How low can the lattice energy of rigid-ion Cs₂GeF₆ be, over all crystal structures?

Ions are modelled as classical hard spheres with central point charges: Cs⁺ of radius 1.7 Å, Ge⁴⁺ of radius 0.5 Å and F⁻ of radius 1.35 Å. Two ions that don't overlap have the energy Z_i Z_j/r, with r in Å, so the unit is e²/(4πε₀ Å), about 14.4 eV. The radii only define a model, which needn't reproduce a real compound. Bound E₀, the infimum of the Ewald energy per formula unit over all periodic arrangements with the composition Cs₂GeF₆, at any density and with any cell.

Bounds are rounded outwards (lower ones down, upper ones up), and the separate crystals' energies up. Gaps come from the printed bounds, as does the final percentage saved, which is rounded up.

Onsager spreads each charge over its ion's surface. By Newton's theorem no pair energy changes, and the total with the self-energies Z²/(2R) is a nonnegative field energy. So E₀ ≥ −(2/1.7 + 16/0.5 + 6/1.35)/2 ≈ −(1.1765 + 32 + 4.4444)/2 ≥ −18.9. Shells of like sign may overlap, since that only lowers their repulsion. So the cations' shells can grow by δ if the anions' shrink by δ. The best δ solves 2/(1.7 + δ)² + 16/(0.5 + δ)² = 6/(1.35 − δ)², and δ = 0.65 gives E₀ ≥ −(2/2.35 + 16/1.15 + 6/0.7)/2 ≈ −(0.8511 + 13.913 + 8.5714)/2 ≥ −11.67.

The contact distances are Cs–Cs 3.4, Cs–Ge 2.2, Cs–F 3.05, Ge–Ge 1, Ge–F 1.85, F–F 2.7, and the radius ratios are 1.26 and 0.37. Each structure type (or its antitype) below has its free parameters tuned within a range and is shrunk until ions touch. Only the nearest shells are listed.
type | F around Cs | F around Ge | touching, to 0.5% | volume (Å³) | E, at most
K₂PtCl₆ | 12 at 3.14, 12 at 5.17 | 6 at 1.91, 24 at 5.08 | F–F | 173 | −8.40
The first is Fm-3m with a = 8.839, Cs at (1/4, 1/4, 1/4), Ge at (0, 0, 0), F at (0.216, 0, 0). Separate crystals, 2 CsF (CsCl type, −0.577 each) + GeF₄ (SnF₄ type, −7.267), give −8.42, which is lower.
The K₂PtCl₆ type lies 3.27 above the better smearing bound. Overlapping shells account (from unrounded values) for 0.1% (Cs–Cs), and field energy for the rest.

More generally, replace each pair energy by a smooth h_ij(r) that is no larger beyond contact. If the matrix of Fourier transforms ĥ_ij(k) is positive semidefinite, the sum of h over all pairs and self-pairs is a sum of squares over k, so E₀ ≥ −[2h_CsCs(0) + h_GeGe(0) + 6h_FF(0)]/2. A semidefinite program takes h_ij as a Gaussian-smoothed pair energy plus a polynomial in r² times a Gaussian, and interval arithmetic verifies it. Its dual is the relaxed optimum, a set of neighbour shells (uncertified, and counted only above 0.02 neighbours) that no crystal need have. Gaps are relative to the best lattice energy found.
method | F touching Cs | F touching Ge | h_CsCs(0), h_GeGe(0), h_FF(0) | lower bound | gap | seconds (per Gaussian width)
ionic radii | – | – | 0.588, 32.000, 0.741 | −18.9 | 124% | –
shifted radii | – | – | 0.426, 13.913, 1.429 | −11.67 | 39% | –
degree 3 | 0 | 9.69 | 0.477, 9.806, 1.469 | −9.79 | 16% | 0.3
degree 7 | 1.23 | 8.92 | 0.371, 9.988, 1.376 | −9.50 | 13% | 0.6
degree 15 | 2.05 | 8.72 | 0.356, 9.938, 1.378 | −9.46 | 12% | 1.6
degree 23 | 2.04 | 8.72 | 0.356, 9.939, 1.378 | −9.46 | 12% | 2.7
So −9.46 ≤ E₀ ≤ −8.42.

nearest shells | relaxed optimum | K₂PtCl₆ type
Cs around Cs | 0.21 at 7.14 | 6 at 4.42, 12 at 6.25
Ge around Cs | 1.52 at 4.80, 0.82 at 5.84 | 4 at 3.83, 12 at 7.33
F around Cs | 2.04 at 3.05, 5.68 at 5.02 | 12 at 3.14, 12 at 5.17
Ge around Ge | 7.48 at 3.62, 7.58 at 4.52 | 12 at 6.25, 6 at 8.84
F around Ge | 8.72 at 1.85, 35.6 at 3.83 | 6 at 1.91, 24 at 5.08
F around F | 12.1 at 2.70, 13.8 at 4.12 | 4 at 2.70, 4 at 3.55
Without the hard cores between like charges, the bound falls to −10.50, and the optimum has F–F pairs at 1.86.

So forming Cs₂GeF₆ from the separate crystals above can save at most 13% of their lattice energy.